Testing a local energy checked on a grid for a sextic potential in two dimensions

A particle in two dimensions has H = −∇² + V with V = 2r⁶ (ħ²/2m = 1). E₀ is its lowest energy with angular momentum ℓ = 3. Writing ψ = r³e^(3iθ)f(r) makes f a radial function in 8 dimensions, with ∇²f = f″ + 7f′/r and weight r⁷. Let C be the least value of Hξ/ξ at r = 1/2, 1, 3/2 and 2, where ξ > 0 stands for f and has −ξ′/ξ = 5r²/2 + 1/(2r). Prove or refute the claim E₀ ≥ C.

Bounds are rounded outwards (lower ones down, upper ones up). Gaps and percentages come from the rounded numbers as printed.

The local energy is 2r⁶ + (45r/2 + 3/r²) − (25r⁴/4 + 5r/2 + 1/(4r²)) = 2r⁶ − 25r⁴/4 + 20r + 11/(4r²), with the values
  r = 1/2: 1/32 − 25/64 + 10 + 11 = 1321/64
  r = 1: 2 − 25/4 + 20 + 11/4 = 37/2
  r = 3/2: 729/32 − 2025/64 + 30 + 11/9 = 12881/576
  r = 2: 128 − 100 + 40 + 11/16 = 1099/16
so C = 37/2 = 18.5. But at r = 3/4 it is 729/2048 − 2025/1024 + 15 + 44/9 = 336703/18432, which is lower, so Barta's inequality with ξ does not give C.

For real W(r), integrating ‖f′ + Wf‖² by parts gives H = A†A + U, with A = d/dr + W and U = V + div W − W², where div W = W′ + 7W/r (it is enough to treat f that vanish near r = 0). As A†A ≥ 0, E₀ ≥ inf U, and a number lies under U if the difference can be written with no negative term. With W = br² + a/r, U = 2r⁶ − b²r⁴ + (9b − 2ab)r + (6a − a²)/r², and inf U is largest near a = 0.467 and b = 2.66. For W = 53r²/20 + 1/(2r),
  div W = 477r/20 + 3/r² and W² = 2809r⁴/400 + 53r/20 + 1/(4r²)
  U = 2r⁶ − 2809r⁴/400 + 106r/5 + 11/(4r²)
  r²(U − 149/8) = 2r⁸ − 2809r⁶/400 + 106r³/5 − 149r²/8 + 11/4 = (r − 5/4)²[(r − 3/4)²(2r⁴ + 8r³ + 5291r²/400 + 45056r/3375 + 704/225) + 811r³/13500 + 146357r²/160000] + 5903r⁴/160000 + 3173r³/64000 ≥ 0
so E₀ ≥ 149/8 > 18.62. That exceeds C, so the claim is true here.

Upper bound. The mean energy of any trial state is at least E₀. The state f = e^(−ar²/2) has ⟨rⁿ⁺²⟩/⟨rⁿ⟩ = (n + 8)/(2a), and kinetic energy 4a. So ⟨H⟩ = 4a + 240/a³, which has a minimum near a = 3.66, and a = 4 gives E₀ ≤ 16 + 15/4 = 79/4 = 19.75.

A more flexible state does better. Take f = (1 + 5r²)φ with φ = e^(−5r²/2), so that f′/φ = 5r − 25r³. Averaging over the normalized φ², ⟨rⁿ⁺²⟩/⟨rⁿ⟩ = (n + 8)/10, so ⟨r²⟩ = 4/5, ⟨r⁴⟩ = 4/5, ⟨r⁶⟩ = 24/25, ⟨r⁸⟩ = 168/125 and ⟨r¹⁰⟩ = 1344/625. Then
  norm = ⟨25r⁴ + 10r² + 1⟩ = 20 + 8 + 1 = 29
  kinetic = ⟨625r⁶ − 250r⁴ + 25r²⟩ = 600 − 200 + 20 = 420
  potential = ⟨50r¹⁰ + 20r⁸ + 2r⁶⟩ = 2688/25 + 672/25 + 48/25 = 3408/25
and E₀ ≤ (420 + 3408/25)/29 = 13908/725 < 19.19.

So 18.62 ≤ E₀ ≤ 19.19, a gap of 3.0% of the height above the bottom of the well. Numerically (uncertified) E₀ ≈ 19.088. On the same scale the lower bound misses it by 2.5%, and the upper bounds 19.75 and 19.19 by 3.5% and 0.53%. C = 18.5 lies below the numerical E₀ by 3.1% of that scale.